Partition function of an Ising spin glass on a 3×3 square grid

Spins σ = ±1 on sites a to i have H = −ΣJσσ′ over 12 bonds.
J = 1: cf, ef, fi, gh, hi
J = −1: ab, eh
J = 2: ad, bc
J = −2: be, de, dg
Bound ln Z at kT = 2.

Bounds are rounded outwards (lower ones down, upper ones up), and the gaps between them come from the printed numbers.

As a trial state, keep only the tree ad, bc, be, de, dg, fi, gh, hi. Correlations multiply along it, with t₁ = tanh(1/2) = 0.4621 and t₂ = tanh(1) = 0.7616, so the other bonds' J⟨σσ⟩ are: ab via de, −t₂³; cf via bedghi, −t₁³t₂⁴; ef via dghi, t₁³t₂²; eh via dg, −t₁t₂². Gibbs–Bogoliubov adds (−t₁t₂² − t₂³ + t₁³t₂² − t₁³t₂⁴)/T to 9 ln 2 + 5 ln cosh(1) + 3 ln cosh(1/2), so ln Z ≥ 8.424. Retuning the tree's correlations gives 8.512, with de moving most, to −0.59.

If a random tree contains each bond with probability ρ, then H is the mean of tree models with couplings J/ρ, and convexity bounds ln Z from above. With the two trees
ab, bc, be, de, dg, ef, eh, fi
ad, bc, be, cf, de, dg, gh, hi
equally likely, ln Z ≤ 9 ln 2 + (15/2) ln cosh(1) + (1/2) ln cosh(2) ≤ 10.155. Weighting all spanning trees by Π|J| makes ρ = |J| times the effective resistance: 73/138 on ef, eh; 13/23 on ab; 85/138 on cf, gh; 187/276 on be, de; 16/23 on fi, hi; 18/23 on ad; 223/276 on bc, dg. That gives 10.208.

Any n sites can hold Σρ ≤ n − 1, and within that limit the best ρ evens out |J|/ρ. Taking the densest part each time, and then contracting it, gives the bonds among a, b, d, e, with Σ|J| = 7 for three tree bonds; then the rest, with Σ|J| = 10 for five tree bonds. So ln Z ≤ 9 ln 2 + 3 ln cosh(7/6) + 5 ln cosh(1) ≤ 10.106, whatever the signs.

Splitting Z by the relative signs of some spins merges them into one, which feels the sum of their fields. Each line bounds one branch's ln Z with its own best ρ, after any constant ΣJσσ′/T among the merged spins.
a = e: field −3b + f − h; 8 ln 2 + ln cosh(3/2) + 3 ln cosh(1) + 2 ln cosh(3/4) + ln cosh(1/2) ≤ 8.3387
a = −e: field b + 4d − f + h; 8 ln 2 + ln cosh(2) + 3 ln cosh(1) + 3 ln cosh(5/6) ≤ 9.1112
a = e = c: field −b + 2f − h; 7 ln 2 + 2 ln cosh(1) + 2 ln cosh(3/4) + 2 ln cosh(1/2) ≤ 6.4764
a = e = −c: field −5b − h; 7 ln 2 + ln cosh(5/2) + ln cosh(1) + 4 ln cosh(1/2) ≤ 7.5799
a = −e = c: field 3b + 4d + h; 7 ln 2 + ln cosh(2) + ln cosh(3/2) + 2 ln cosh(1) + 2 ln cosh(1/2) ≤ 8.1403
a = −e = −c: field −b + 4d − 2f + h; 7 ln 2 + ln cosh(2) + 4 ln cosh(1) + ln cosh(1/2) ≤ 8.0323
a = e = c = g: field −b − 2d + 2f; 6 ln 2 + 2 ln cosh(1) + 3 ln cosh(1/2) ≤ 5.387
a = e = c = −g: field −b + 2d + 2f − 2h; 6 ln 2 + 4 ln cosh(1) + ln cosh(1/2) ≤ 6.015
a = e = −c = g: field −5b − 2d; 6 ln 2 + ln cosh(5/2) + ln cosh(1) + 2 ln cosh(1/2) ≤ 6.647
a = e = −c = −g: field −5b + 2d − 2h; 6 ln 2 + ln cosh(5/2) + 2 ln cosh(1) + 2 ln cosh(1/2) ≤ 7.081
a = −e = c = g: field 3b + 2d + 2h; 6 ln 2 + ln cosh(3/2) + 2 ln cosh(1) + 2 ln cosh(1/2) ≤ 6.123
a = −e = c = −g: field 3b + 6d; 6 ln 2 + ln cosh(3) + ln cosh(3/2) + 2 ln cosh(1/2) ≤ 7.564
a = −e = −c = g: field −b + 2d − 2f + 2h; 6 ln 2 + 4 ln cosh(1) + ln cosh(1/2) ≤ 6.015
a = −e = −c = −g: field −b + 6d − 2f; 6 ln 2 + ln cosh(3) + ln cosh(1) + 3 ln cosh(1/2) ≤ 7.263
The table sums Z over these branches and those of further splits, giving each its own retuned tree for the lower bound. The spins are picked greedily for the upper bound, in an untimed search. Gaps are relative to ln Z − 9 ln 2, which by enumeration is 2.553.
spins merged | ln Z ≥ | ln Z ≤ | gap | time
ae | 8.602 | 9.491 | 35% | 0.06 s
aec | 8.745 | 9.118 | 15% | 0.08 s
aecg | 8.784 | 8.826 | 1.6% | 0.06 s
aecgi | 8.791 | 8.792 | 0.039% | 0.03 s

Of four rings of 4 bonds, all are frustrated. Enumeration gives the levels −11 (×8), −9 (×24), −7 (×40), −5 (×56), … and ln Z = 8.791. Bethe's choice ρ = 1 gives 9.248, which the bounds already show to be too high. At other temperatures, without branching, ln Z is bounded as follows.
T | tree ≥ | exact | reweighted ≤
8 | 6.41 | 6.44 | 6.52
4 | 6.89 | 7.01 | 7.33
1 | 13.01 | 13.50 | 17.82
1/2 | 23.44 | 24.13 | 34.70